Weighted clusters for the spin-1/2 Heisenberg model in a field on the Cairo pentagonal lattice with the diagonals of its pentagons, J = (1, 1, 1, 1, 1), h = 3.5

Spins 1/2 sit on the infinite Cairo pentagonal lattice with the diagonals of its pentagons. Its 2D cell has six sites (A1, A2, B1 to B4), and B3(0,1) is B3 shifted by (0,1) cells. Each cell's 30 bonds form five symmetry classes:
class 1, J₁ = 1: A1–B1, A1–B2, A1–B3(0,1), A1–B4(1,0), A2–B1(−1,0), A2–B2, A2–B3, A2–B4(0,−1) (making a connected net)
class 2, J₂ = 1: B1–B3, B2–B4 (making dimers)
class 3, J₃ = 1: A1–A2, A1–A2(1,0), A1–A2(0,1), A1–A2(1,1) (diagonals, making a connected net)
class 4, J₄ = 1: B1–B2, B1–B2(1,0), B1–B4(1,0), B1–B4(1,−1), B2–B3, B2–B3(0,1), B3–B4(0,−1), B3–B4(1,−1) (diagonals, making a connected net)
class 5, J₅ = 1: A1–B1(0,1), A1–B2(1,0), A1–B3, A1–B4, A2–B1, A2–B2(0,−1), A2–B3(−1,0), A2–B4 (diagonals, making a connected net)
H = Σ J Sᵢ·Sⱼ − h Σ Sᶻᵢ counts each bond once, with h = 3.5 and ħ = 1. Bound the ground-state energy per site, e.

Bounds are rounded outwards (lower ones down, upper ones up), and the levels in the term-by-term sum down. Unless stated otherwise, gaps and percentages come from the printed numbers.

Let c₁, c₂, c₃, c₄, c₅ be the means of ⟨S·S⟩ over each class and m(A), m(B) those of ⟨Sᶻ⟩ over each letter's sites. Then e = (4/3)c₁ + (1/3)c₂ + (2/3)c₃ + (4/3)c₄ + (4/3)c₅ − (7/6)m(A) − (7/3)m(B). Let each bond take the field (7/24)|J| from an A site and (7/18)|J| from a B site. One bond splits by its total Sᶻ, with levels −0.25 ± √(0.5² + (7/144)²), −13/144, 85/144 in classes 1 and 5; −0.75, 0.25, −5/36, 23/36 in classes 2 and 4; −0.75, 0.25, −1/24, 13/24 in class 3. Term by term, e ≥ −(8/3) × 0.7524 − (7/3) × 0.75 = −3.7564.

Any state bounds e from above. These repeat a unit along the given cell vectors, perhaps with commuting or disjoint gates on top, so that interval arithmetic can evaluate them on the infinite lattice.
optimized unit | repeated by | e ≤
18 unentangled spins | (1,0) (0,3) | −0.9338
six spins with 30 commuting gates exp(−iθSᶻSᶻ), one a bond, in local axes | (1,0) (0,1) | −1.0147
one 12-site cluster | (1,1) (1,−1) | −0.9932
one 16-site and one 8-site cluster joined by six 4-site gates | (2,−2) (1,1) | −1.0154

For Anderson's cluster bound, spread one cell's total couplings, 8 for c₁, 2 for c₂, 4 for c₃, 8 for c₄, 8 for c₅, −7 for m(A) and −14 for m(B), over the matching terms in a cluster, to make an operator W. Averaged over its symmetry copies, ⟨W⟩ = 6e in the ground state, so e ≥ λ/6 for its lowest eigenvalue λ. The weights can be tuned, and other terms added with weights that cancel over equivalent places, since neither changes that average. These are five of 38 clusters tried with tuned weights, each the best trade-off of bound and simplicity in its size range, except IV, picked as a weaker contrast:
I, B1 with six of its nine neighbours: B1, A1, A2(1,0), B2(1,0), B4(1,0), A2, A1(0,−1)
II, a tetrahedron with five of its 15 neighbours: A1, B1, B2, B3, A2, A2(1,0), B4(1,0), B2(1,0), A1(0,−1)
III, B1 with its nine neighbours and two further sites: B1, B3, A1, A2(1,0), A2, A1(0,−1), B2, B4(1,−1), B2(1,0), B4(1,0), A1(1,0), A2(1,1)
IV, a class-2 bond with its ten neighbours: B1, B3, B2, B4(1,−1), A1, A2, A1(0,−1), A2(1,0), B2(1,0), B2(0,−1), B4(1,0), B4(0,−1)
V, B1 with its nine neighbours and four further sites: B1, B3, A1, A2(1,0), A2, A1(0,−1), B2, B4(1,−1), B2(1,0), B4(1,0), A1(1,0), A2(1,1), B3(1,0), B3(0,1)

The table has certified lower bounds on e, with the number of free weights in brackets. The gap is from a row's best bound to the best trial state's energy, relative to that energy's magnitude, 1.0154.
cluster | sites | bonds by class | equal weights | tuned weights | added pair terms | added three-site terms | gap | seconds
I | 7 | 4+1+4+2+4 | −1.5123 | −1.2623 (6) | −1.2583 (14) | −1.2436 (22) | 22% | 0.4
II | 9 | 8+2+4+4+6 | −1.4676 | −1.1998 (26) | −1.1918 (74) | not run | 17% | 0.8
III | 12 | 12+2+7+6+8 | −1.4124 | −1.1556 (20) | −1.1475 (58) | −1.1332 (201) | 12% | 43
IV | 12 | 12+3+4+8+8 | −1.4147 | −1.1615 (8) | −1.1558 (20) | −1.1480 (43) | 13% | 5
V | 14 | 14+2+7+10+10 | −1.3080 | −1.1402 (25) | −1.1302 (85) | not run | 11% | 25
On V, tuned weights close 57% of the gap from −1.3080 and added pair terms 3.4%.

Number the sites of IV from 1 to 12. Each row's terms share its weight evenly.
for | terms | equal weight | mean in a ground state of that W | tuned weight
c₁ | 1–5, 1–8, 2–6, 2–7 | 8/3 | −0.105 | 4.35
c₁ | 3–5, 3–6, 4–7, 4–8 | 8/3 | 0.122 | 1.84
c₁ | 5–11, 6–12, 7–10, 8–9 | 8/3 | 0.132 | 1.81
c₂ | 1–2 | 2/3 | 0.130 | 1.22
c₂ | 9–11, 10–12 | 4/3 | 0.243 | 0.78
c₃ | 5–6, 7–8 | 2 | −0.230 | 1.75
c₃ | 5–8, 6–7 | 2 | −0.242 | 2.25
c₄ | 1–3, 1–4, 2–3, 2–4 | 4 | −0.302 | 4.46
c₄ | 1–9, 1–11, 2–10, 2–12 | 4 | −0.363 | 3.54
c₅ | 1–6, 1–7, 2–5, 2–8 | 4 | −0.183 | 6.01
c₅ | 5–9, 6–10, 7–12, 8–11 | 4 | 0.073 | 1.99
m(A) | 5, 6, 7, 8 | −7 | 0.231 | −7
m(B) | 1, 2 | −3.5 | −0.319 | −7.98
m(B) | 3, 4 | −3.5 | 0.453 | −2.85
m(B) | 9, 10, 11, 12 | −7 | 0.452 | −3.17
Equal weights let m(B) be −0.319 on site 1 but 0.453 on the equivalent site 3. Tuning gives these two terms the weights −4.0 and −1.4, and both means become 0.277 in a mixture of the tuned W's lowest states. For total Sᶻ = 0, 1, 2, 3, 4, W's lowest levels are −6.3486, −6.7503, −6.9694, −6.9688, −6.7673, and no other sector goes below the least of them. With these rounded weights, interval Cholesky factorization proves W ≥ −6.9695, so e ≥ −1.1616. The table's −1.1615 comes from a separate certificate, with the weights tuned to seven decimals.

That optimum still tells apart operators that the lattice makes equivalent. Added terms equalize the sets (a), (b) and (c) in turn, each the best of up to four tried, using three of the twelve further free weights.
set | added terms | mean just before its turn | weight
(a) | Sᶻ₁Sᶻ₂ | 0.076 | 0.94
(a) | Sᶻ₉Sᶻ₁₁, Sᶻ₁₀Sᶻ₁₂ | 0.042 | −0.94
(b) | SˣSˣ + SʸSʸ on 5–6, 7–8 | −0.253 | −1.27
(b) | SˣSˣ + SʸSʸ on 5–8, 6–7 | −0.248 | 1.27
(c) | Sᶻ₁Sᶻ₃, Sᶻ₁Sᶻ₄, Sᶻ₂Sᶻ₄, Sᶻ₂Sᶻ₃ | 0.040 | 2.06
(c) | Sᶻ₁Sᶻ₉, Sᶻ₁Sᶻ₁₁, Sᶻ₂Sᶻ₁₂, Sᶻ₂Sᶻ₁₀ | 0.035 | −2.06
The 15 earlier weights are now 4.36, 1.79, 1.85, 0.86, 1.14, 2.68, 1.32, 3.16, 4.84, 6.06, 1.94, −7, −8.53, −2.8, −2.67. With this rounding, W ≥ −6.9455, so e ≥ −1.1576, a gain of 0.004. With unrounded weights, the three steps bring 67%, 11% and 22% of the gain. The table's −1.1558 comes from a separate certificate, with all 20 free weights tuned to seven decimals.

The best lower bound is the table's entry for V with added pair terms, whose certificate isn't printed. So −1.1302 ≤ e ≤ −1.0154, which is 0.0816 to 0.1964 below the unentangled state's −0.9338.
uncertified mean | optimum of cluster V | best trial state | difference × coefficient in e
c₁ | 0.0171 | −0.0183 | −0.0472
c₂ | 0.1170 | 0.2406 | 0.0412
c₃ | −0.2798 | −0.2757 | 0.0027
c₄ | −0.0565 | 0.0925 | 0.1987
c₅ | −0.1071 | −0.0218 | 0.1137
m(A) | 0.0738 | 0.0340 | 0.0464
m(B) | 0.3005 | 0.4038 | −0.2410
The last column adds up to 0.1145, which differs from cluster V's gap of 0.1148 owing to rounding.

Retuning cluster III, without added terms, at other values of h gives these bounds, beside some of its uncertified means:
h | e ≥ | m(A) | m(B)
0.5 | −0.7851 | 0.01 | 0.05
1.5 | −0.8500 | 0.03 | 0.13
2.5 | −0.9727 | 0.04 | 0.21
4.5 | −1.4102 | 0.04 | 0.44
5.5 | −1.7310 | 0.05 | 0.48
7.5 | −2.5278 | 0.33 | 0.50
Used as a trial state at another h, the original ground state has energy e + (−(1/3)m(A) − (2/3)m(B))(h − 3.5), which can't be below that row's bound. Since e ≤ −1.0154, h = 5.5 gives (1/3)m(A) + (2/3)m(B) ≤ (−1.7310 + 1.0154)/(−2) ≤ 0.358 and h = 1.5 gives (1/3)m(A) + (2/3)m(B) ≥ (−0.8500 + 1.0154)/2 ≥ 0.082.